13 repelling beads joined by 18 springs

Classical beads a to m move in three dimensions. Each of the springs ab, af, bc, be, cd, ce, cg, de, df, gh, hi, hj, hk, ij, im, jk, kl, lm has the energy r²/2, and each of the 78 pairs of beads adds −ln r, r being their distance. Springs can cross. Enclose the lowest energy E₀.

Bounds are rounded outwards (lower ones down, upper ones up), the best c down, and energies in other dimensions up. Gaps come from the printed bounds.

For any w > 0, −ln r ≥ m(w) − wr²/2 with m = (1 + ln w)/2, and equality at w = 1/r². Giving each pair a weight w leaves Σ m(w) plus a quadratic form in the positions, with the matrix Ω = L − L(w), where L is the springs' graph Laplacian and L(w) that of the weights. So Ω ⪰ 0 proves E₀ ≥ Σ m(w).

Equal weights. The degrees are 2, 3, 4, 3, 3, 2, 2, 4, 3, 3, 3, 2, 2, and det(λ − L) = λ(λ − 2)³(λ − 4)²(λ³ − 11λ² + 35λ − 26)(λ⁴ − 11λ³ + 37λ² − 36λ + 4). Its lowest nonzero root, 0.1271, must cover the eigenvalue 13w of L(w), so w = 0.009776 (rounded down) and E₀ ≥ −141.49.

Paths. There are 18, 21, 10, 13, 12, 4 pairs at graph distances D = 1, 2, 3, 4, 5, 6. Try w = c/D². By Cauchy–Schwarz a pair's r² is at most D times the sum of r² along a shortest path, so it loads each spring there by c/D, shared equally among such paths. The loads, divided by c, are
cg gh: 1 + 4/2 + 8/3 + 13/4 + 12/5 + 4/6 = 11.9833
bc cd hi hk: 1 + (5/2)/2 + 2/3 + 4/4 + 5/5 + 2/6 = 5.25
ab df im kl: 1 + 3/2 + 1/3 + 1/4 + 3/5 + 2/6 = 4.0167
ce hj: 1 + 1/2 + 1/3 + 3/4 + 2/5 = 2.9833
af lm: 1 + 2/2 = 2
be de ij jk: 1 + (3/2)/2 = 1.75
Loads up to 1 keep Ω ⪰ 0, so c ≈ 0.08345. The unrounded c gives m ≈ −0.7418, −1.4349, −1.8404, −2.1281, −2.3512, −2.5335 and E₀ ≥ −127.91. Testing Ω directly allows c = 0.1262, for −111.77.

Free weights. E is convex in the Gram matrix of the beads, so its minimum in 12 dimensions is easy to find, and its unrounded distances give the best w, here rounded down.
pairs | D | r | w | m
ab df im kl | 1 | 1.976 | 0.256 | −0.181289
af lm | 1 | 1.283 | 0.607 | 0.250387
bc cd hi hk | 1 | 2.185 | 0.209 | −0.282711
be de ij jk | 1 | 1.136 | 0.774 | 0.371908
ce hj | 1 | 1.224 | 0.667 | 0.297517
cg gh | 1 | 3.989 | 0.0628 | −0.883900
ac cf hl hm | 2 | 4.056 | 0.0607 | −0.900906
ad bf il km | 2 | 2.439 | 0.168 | −0.391896
ae ef jl jm | 2 | 2.854 | 0.122 | −0.551867
bd ik | 2 | 1.593 | 0.394 | 0.034298
bg dg gi gk | 2 | 6.076 | 0.027 | −1.305959
ch | 2 | 7.977 | 0.0157 | −1.577047
eg gj | 2 | 5.213 | 0.0367 | −1.152489
ag fg gl gm | 3 | 8.020 | 0.0155 | −1.583458
bh ci ck dh | 3 | 10.044 | 0.00991 | −1.807105
cj eh | 3 | 9.201 | 0.0118 | −1.719828
ah cl cm fh | 4 | 12.000 | 0.00694 | −1.985227
bi bk di dk | 4 | 12.100 | 0.00683 | −1.993215
bj dj ei ek | 4 | 11.265 | 0.00788 | −1.921714
ej | 4 | 10.426 | 0.00919 | −1.844820
ai ak bl bm dl dm fi fk | 5 | 14.055 | 0.00506 | −2.143194
aj el em fj | 5 | 13.222 | 0.00571 | −2.082768
al am fl fm | 6 | 16.013 | 0.00389 | −2.274673
Ω has the diagonal 0.74, 1.13, 2.67, 1.13, 0.456, 0.74, 1.631, 2.67, 1.13, 0.456, 1.13, 0.74, 0.74, and exact elimination finds only the positive pivots 0.740, 0.383, 1.27, 0.208, 0.178, 0.007, 0.310, 0.509, 0.570, 0.256, 0.02, 0.002. So E₀ ≥ −94.479. Weights of 14 digits (0.01 s) give −94.426017, and with the best of 150 descents in 3D,
−94.426017 ≤ E₀ ≤ −94.426016.

Relative to the spring energy, which the virial theorem fixes at 39, the gap is 121% with equal weights, 86% with paths, 44% with the best c and under 0.0001% with free weights. The relaxed optimum spans 3 dimensions (numerically), with Σx² = 487, 2.09, 2.09 along its principal axes. The best energies found in 1D (−82.0545) and in 2D (−94.4258) obey the same bound.